Two protons and two neutrons in the 0d3/2 shell with a delta force: bounds on the lowest I = 2, T = 0 level

Two protons and two neutrons occupy one j = 3/2 orbit, a finite basis of 8 states, as in the simplest model of ³⁶Ar on a ³²S core. In MeV,
H = −2 n₀ − 1.8 n₁ − 0.4 n₂ − 1.8 n₃,
where n_J counts the pairs of angular momentum J = 0, …, 3 (isospin 1 for even J, 0 for odd). The pair energies are those of an attractive contact force whose spin-triplet strength is 1.5 times its singlet strength, scaled and rounded. Bound E, the lowest of the two levels with total spin I = 2 and isospin T = 0.

After allowing for any numerical error, bounds are rounded outwards (lower ones down, upper ones up). The percentage comes from the printed numbers.

⟨H⟩ depends only on the mean n_J ≥ 0, so minimizing it under any conditions that every state obeys bounds E from below. There are 4·3/2 = 6 pairs, so E ≥ 6·(−2) = −12. Written as a sum over pairs, T² fixes Y = n₀ + n₂ at T(T + 1)/2 + 3·4·2/8 = 3. Likewise I² fixes X = 2 n₁ + 6 n₂ + 12 n₃ at I(I + 1) + 4·2·j(j + 1) = 6 + 30 = 36. These sum rules give −11.400, at n₀ = 3 and n₃ = 3.

The square of the rank-k multipole operator (k = 2, …, 3) can't be negative. Recoupled into pairs, it is G_k = 4 + 2 Σ R_k(J) n_J ≥ 0, with R_k(J) = −4(−1)^J{3/2 3/2 J; 3/2 3/2 k} (a 6j symbol). The isovector one (k ≥ 1) is G′_k = 12 + 2 (Σ_(J even) − 3 Σ_(J odd)) R_k(J) n_J ≥ 0. The SO(5) quasi-spin Casimir gives n₀ = [(4 − v)(10 − v)/4 + t(t + 1)]/4 at seniority v and reduced isospin t. State counting allows (v, t) = (2, 1) and (4, 0), with n₀ = 3/2 and 0, so n₀ ≤ 3/2.

Of these 6 inequalities the minimum violates three. Each step imposes the violated one that raises the bound most.
1. Imposing n₀ ≤ 3/2 gives E ≥ −9.0000, at n₀ = 3/2, n₁ = 9/10, n₂ = 3/2 and n₃ = 21/10. In its place, G₃ (which was −1.8) would give −10.120 and G′₁ (which was −4.8) would give −10.200.
Now all 6 hold. The linear program's multipliers give a certificate, in which no term after the first is negative in this sector. Using Σ n_J = 6,
H = −9 + 1.6 (3/2 − n₀) + 1.4 (Y − 3) ≥ −9.
Leaving out one group at a time, the linear program falls to −10.120 without seniority, and can spare the G′_k, the even-rank G_k or the odd-rank G_k.

Trial states in this sector bound E from above. The best I = 2, T = 0 vector in 5 determinants (4 ms), with n_J ≈ 1.50, 0.90, 1.50, 2.10, gives E ≤ −8.9999. Before rounding, the best vector is within 10⁻⁶ MeV of the linear program (<1 ms), so −9.0000 ≤ E ≤ −8.9999 MeV. The sum rules alone fell short by 150% of the 1.5999 MeV of binding below −7.4000, the mean energy of all T = 0 states.

Nearby spins have these numbers of levels, lower bound and upper bound.
I | levels | linear program | E ≤
0 | 1 | −10.60 | −10.59
2 | 2 | −9.00 | −8.99
4 | 1 | −6.60 | −6.59
The lowest T = 0 level lies at or below −10.59. Run on all 3 possible spins, the linear program proves that it has I = 0, the least bound among the rest being −9.00 at I = 2.